Rydberg blockade on a king's graph with vacancies (11 atoms), at detuning Δ = 0.5

11 atoms sit on a square grid of spacing 1 (dots are empty):
  1  2  3  .  .
  .  4  5  6  7
  .  8  9 10 11
A radius of 1.6 blockades 24 pairs: 1–2, 1–4, 2–3, 2–4, 2–5, 3–4, 3–5, 3–6, 4–5, 4–8, 4–9, 5–6, 5–8, 5–9, 5–10, 6–7, 6–9, 6–10, 6–11, 7–10, 7–11, 8–9, 9–10, 10–11. No such pair may be doubly excited. In units of half the Rabi frequency, H = −Σ σˣᵢ − Δk on the allowed configurations, where k counts excited atoms and Δ = 0.5. Bound the lowest energy E₀.

Bounds, including those on Hψ/ψ, ⟨k⟩ and the cliques' levels, are rounded outwards (lower ones down, upper ones up). Widths come from the printed bounds.

Keeping the blockade only inside the cliques {1}, {2,3,4,5}, {6,7,10,11}, {8,9} enlarges the space, which can only lower the energy. Each clique is then a superatom whose drive grows as √size, with lowest level −(0.5 + √(0.25 + 4×4))/2 > −2.266, −(0.5 + √(0.25 + 4×2))/2 > −1.687 and −(0.5 + √(0.25 + 4×1))/2 > −1.281, so E₀ ≥ −2×2.266 − 1.687 − 1.281 = −7.5.

Off-diagonal elements are ≤ 0, so E₀ ≥ min Hψ/ψ for any ψ > 0 (Barta). The N(k) configurations with k excitations leave at most F(k) atoms free to be excited. Take ψ = 0.71ᵏ. Then Hψ/ψ (last column) is lowest for an excited set that leaves the most free:
k | N | such a set | its free atoms | F | −k/0.71 − 0.5k − 0.71F ≥
0 | 1 | {} | {1…11} | 11 | −7.81
1 | 11 | {1} | {3,5…11} | 8 | −7.59
2 | 31 | {1,3} | {7…11} | 5 | −7.37
3 | 24 | {1,3,8} | {7,10,11} | 3 | −7.86
4 | 5 | {1,3,7,8} | {} | 0 | −7.64
So this ψ gives E₀ ≥ −7.86. From above, ψ = 0.65ᵏ weights the rows by N×0.4225ᵏ ≈ 1, 4.65, 5.53, 1.81, 0.159. The unrounded weights give ⟨k⟩ ≥ 1.656, so E₀ ≤ −(0.5 + 2/0.65)⟨k⟩ ≤ −5.92.

Now let ψ be any function of k. Barta gives E₀ ≥ −7.61 if every ratio r(k) = ψ(k+1)/ψ(k) has F(k)r(k) ≤ 7.61 − 0.5k − k/r(k−1). Rounding each down:
  r(0) = 7.61/11 → 0.6918
  r(1) = (7.61 − 0.5 − 1/0.6918)/8 → 0.708
  r(2) = (7.61 − 1 − 2/0.708)/5 → 0.757
  r(3) = (7.61 − 1.5 − 3/0.757)/3 → 0.7156
and finally 7.61 − 2 − 4/0.7156 ≈ 0.020 ≥ 0. This is a tridiagonal eigenproblem with squared off-diagonals (k+1)F(k) = 11, 16, 15, 12. Rayleigh's upper bound replaces F(k) by its mean (k+1)N(k+1)/N(k), giving 11, 2²×31/11 ≈ 11.3, 3²×24/31 ≈ 6.97, 4²×5/24 ≈ 3.33.

Or each excited atom brings its own factor:
atoms | neighbours | factor | true occupation ≈
1 | 1: {2,4} | 1.04 | 0.51
7, 11 | 7: {6,10,11} | 0.6 | 0.22
8 | 8: {4,5,9} | 0.77 | 0.35
2 | 2: {1,3,4,5} | 0.45 | 0.05
3 | 3: {2,4,5,6} | 0.98 | 0.44
9 | 9: {4,5,6,8,10} | 0.77 | 0.17
10 | 10: {5,6,7,9,11} | 0.6 | 0.10
4 | 4: {1,2,3,5,8,9} | 0.25 | 0.01
6 | 6: {3,5,7,9,10,11} | 0.52 | 0.02
5 | 5: {2,3,4,6,8,9,10} | 0.35 | 0.02
Of the 72 configurations, none is worse than the first of these three:
  {1,5,7} excited, none free: −1.5 − 1/1.04 − 1/0.35 − 1/0.6 ≥ −6.986
  {1,3,8,10} excited, none free: −2 − 1/1.04 − 1/0.98 − 1/0.77 − 1/0.6 ≥ −6.948
  {1,3,7,9} excited, none free: −2 − 1/1.04 − 1/0.98 − 1/0.6 − 1/0.77 ≥ −6.948
So E₀ ≥ −6.986, against −7.86 with one factor.

Barta's and Rayleigh's bounds, each optimized separately, with parameters counted after symmetry and widths relative to the 4.3515 that driving provably gains below −2:
  ψ(k), from the two tridiagonal eigenvalues (4 parameters): [−7.6073, −5.9907], 37%
  a factor per excited atom (10 parameters): [−6.9410, −6.3338], 14%
  × a function of k (13 parameters): [−6.6163, −6.3404], 6.3%
  × a factor per free atom (20 parameters): [−6.4158, −6.3505], 1.5%
  × pair factors at distance 2 in the blockade graph (34 parameters): [−6.3855, −6.3511], 0.79%
  eigenvector (all 72 configurations): [−6.3516, −6.3515]

Elsewhere ψ(k) gives [−2.37, −2.18] at Δ = −4, [−6.52, −5.19] at Δ = 0, [−11.75, −9.70] at Δ = 2 and [−80.60, −80.16] at Δ = 20. For large Δ the ends approach −4Δ − 12/Δ and −4Δ − 3.33/Δ.